The 5gσ level of NBe¹⁰⁺ at R = 1.5 bohr

An electron in ℝ³ has H = −½Δ − 7/r_A − 4/r_B in atomic units, with A and B fixed 1.5 apart. In ξ = (r_A+r_B)/1.5 and η = (r_B−r_A)/1.5, 5gσ has axial angular momentum m = 0, no node in ξ and 4 nodes in η. We enclose the 5gσ eigenvalue E.

Bounds are rounded outwards (lower ones down, upper ones up). Gaps and percentages come from the printed numbers, unless stated otherwise.

At R = 0 the level is the 5g state of charge 11, at −121/50. 1sσ, 2pσ, 3dσ, 4fσ and 5gσ never cross, so at large R they end at −49/2 (n = 1 on A), −8 (n = 1 on B), −49/8 (n = 2 on A), −49/18 (n = 3 on A) and −2 (n = 2 on B), 5gσ with parabolic numbers n₁ = 0, n₂ = 1. The united-atom series −121/50 − (88/1125)R² estimates −2.596, without proof.

With E = −(8/9)p², 2r_Ar_B(H−E) splits into
X = −∂(ξ²−1)∂ + p²(ξ²−1) − 16.5ξ on ξ > 1 and Y = −∂(1−η²)∂ + p²(1−η²) − 4.5η on |η| < 1.
Let α be X's lowest eigenvalue, and β Y's fifth. Both grow with p, and they cancel at the p of 5gσ. So any p and λ with α ≥ λ ≥ −β prove E ≥ −(8/9)p², and the reverse inequalities prove the reverse.

For a lower bound take p = 1.73 and λ = −21.6, and put ν = 16.5/2p = 825/173 and x = 3.46(ξ−1). Expand in Laguerre functions, f = e^(−x/2) Σ cₖLₖ(x). X is the diagonal 6.92(k+1/2) − ν(ν−1) − 16.5, plus D†D with D = x d/dx + x/2 − 652/173. D†D is a sum of squares that link neighbouring k. Dropping the squares that reach k ≥ 4 can only lower X + 21.6. It leaves a diagonal tail ≥ 18.2 and this form, exact in the proof and rounded here:
−9.413c₀² − 2.493c₁² + 4.427c₂² + 11.35c₃² + (3.769c₀ + c₁)² + (2.769c₁ + 2c₂)² + (1.769c₂ + 3c₃)².
Gaussian elimination, here and below on the exact form, gives the pivots 4.79 (c₀), 3.21 (c₁), 2.00 (c₂), 6.27 (c₃). Each negative one counts an eigenvalue under λ, and with no negative pivot, α ≥ −21.6.

On series Σ (2l+1)uₗPₗ(η) of Legendre polynomials, Y − 21.6 has the form Σ [(2l+1)(l²+l−26.1)uₗ² + 4.5(l+1)(uₗ−uₗ₊₁)² + 2.9929(l+1)(l+2)(uₗ−uₗ₊₂)²/(2l+3)]. Dropping the squares that reach l ≥ 8 leaves a tail ≥ 45.9 and this symmetric 8×8 band matrix:
l | diagonal | to l+1 | to l+2 | pivot
0 | −19.60 | −4.5 | −1.995 | −19.6
1 | −55.21 | −9 | −3.591 | −54.2
2 | −70.87 | −13.5 | −5.131 | −69.3
3 | −56.96 | −18 | −6.651 | −54.3
4 | −1.107 | −22.5 | −8.162 | 4.62
5 | 108.7 | −27 | −9.669 | 19.4
6 | 273.4 | −31.5 | – | 53.7
7 | 489.7 | – | – | 411
With 4 negative pivots, β ≥ 21.6 and E ≥ −(8/9)(1.73)² ≥ −2.661.

For an upper bound keep every square, but set the coefficients with k ≥ 4 or l ≥ 8 to zero, which can only raise α and β. At p = 1.72, λ = −21.65 and ν = 825/172, X + 21.65 gives
−9.620c₀² − 2.740c₁² + 4.140c₂² + 11.02c₃² + (3.797c₀ + c₁)² + (2.797c₁ + 2c₂)² + (1.797c₂ + 3c₃)² + (0.7965c₃)²,
which is about −2.0 at (c₀, c₁, c₂, c₃) = (−6, 7, −4, 1), so α < −21.65. Y − 21.65 gives Σ [(2l+1)(l²+l−26.15)uₗ² + 4.5(l+1)(uₗ−uₗ₊₁)² + 2.9584(l+1)(l+2)(uₗ−uₗ₊₂)²/(2l+3)]:
l | diagonal | to l+1 | to l+2 | pivot
0 | −19.68 | −4.5 | −1.972 | −19.7
1 | −55.40 | −9 | −3.550 | −54.4
2 | −71.21 | −13.5 | −5.072 | −69.7
3 | −57.43 | −18 | −6.574 | −54.8
4 | −1.710 | −22.5 | −8.068 | 3.97
5 | 108.0 | −27 | −9.558 | 3.39
6 | 283.7 | −31.5 | – | −1119
7 | 537.3 | – | – | 556
With 5 negative pivots, β < 21.65 and E < −2.629.

Keeping N Laguerre and L Legendre terms, and tuning p, gives these bounds on E. The spreads are the distances between the two bounds on α, and on β, at the true p.
N | L | α spread | β spread | lower | upper | gap/(−E) | time
0 | 0 | – | – | −7.84 | none | – | 7 ms
2 | 6 | 5 | 0.9 | −3.22 | −2.29 | 35% | 10 ms
3 | 8 | 0.5 | 0.003 | −2.688 | −2.610 | 3.0% | 10 ms
4 | 8 | 0.007 | 0.003 | −2.6436 | −2.6421 | 0.057% | 9 ms
5 | 10 | 4×10⁻⁶ | 1×10⁻⁶ | −2.64263036 | −2.64262956 | 3.0×10⁻⁵% | 9 ms
6 | 12 | 6×10⁻⁸ | 1×10⁻¹⁰ | −2.6426298827 | −2.6426298736 | 3.4×10⁻⁷% | 10 ms
The first row, with no squares, solves 2p + 8.25/p − 68.0625/p² = 1. With long cuts but one whole group of squares omitted, the bound is −4.27 without D†D (62% too low), −3.65 without 4.5(1−η) (38% too low) and −2.92 without p²(1−η²) (10% too low). The estimate −2.596 was 1.8% too high.

Uncertified, the eigenfunctions of X and Y for 5gσ have ⟨ξ⟩ = 2.425, ⟨ξ²⟩ = 6.531, ⟨η⟩ = −0.055 and ⟨η²⟩ = 0.499. So ⟨1/r_A⟩ = (4/3)(2.425 − 0.055)/(6.531 − 0.499) = 0.524, ⟨1/r_B⟩ = (4/3)(2.425 + 0.055)/(6.531 − 0.499) = 0.548. Their unrounded values give ⟨−½Δ⟩ = 3.22 and, by the virial theorem, dE/dR = −0.38.

Changing the number of ξ nodes from 0, cuts that reach a gap of 0.01% before rounding give:
level | ξ, η nodes | p | N | L | E
5gσ | 0, 4 | 1.7 | 5 | 9 | [−2.6427, −2.6426]
6gσ | 1, 4 | 1.4 | 6 | 8 | [−1.8131, −1.8129]
7gσ | 2, 4 | 1.2 | 7 | 8 | [−1.3194, −1.3192]
8gσ | 3, 4 | 1.1 | 11 | 8 | [−1.0025, −1.0024]
9gσ | 4, 4 | 0.94 | 17 | 8 | [−0.78723, −0.78722]
Written as −121/(2(n−δ)²), their midpoints have the quantum defects δ ≈ 0.215, 0.223, 0.228, 0.231 and 0.233.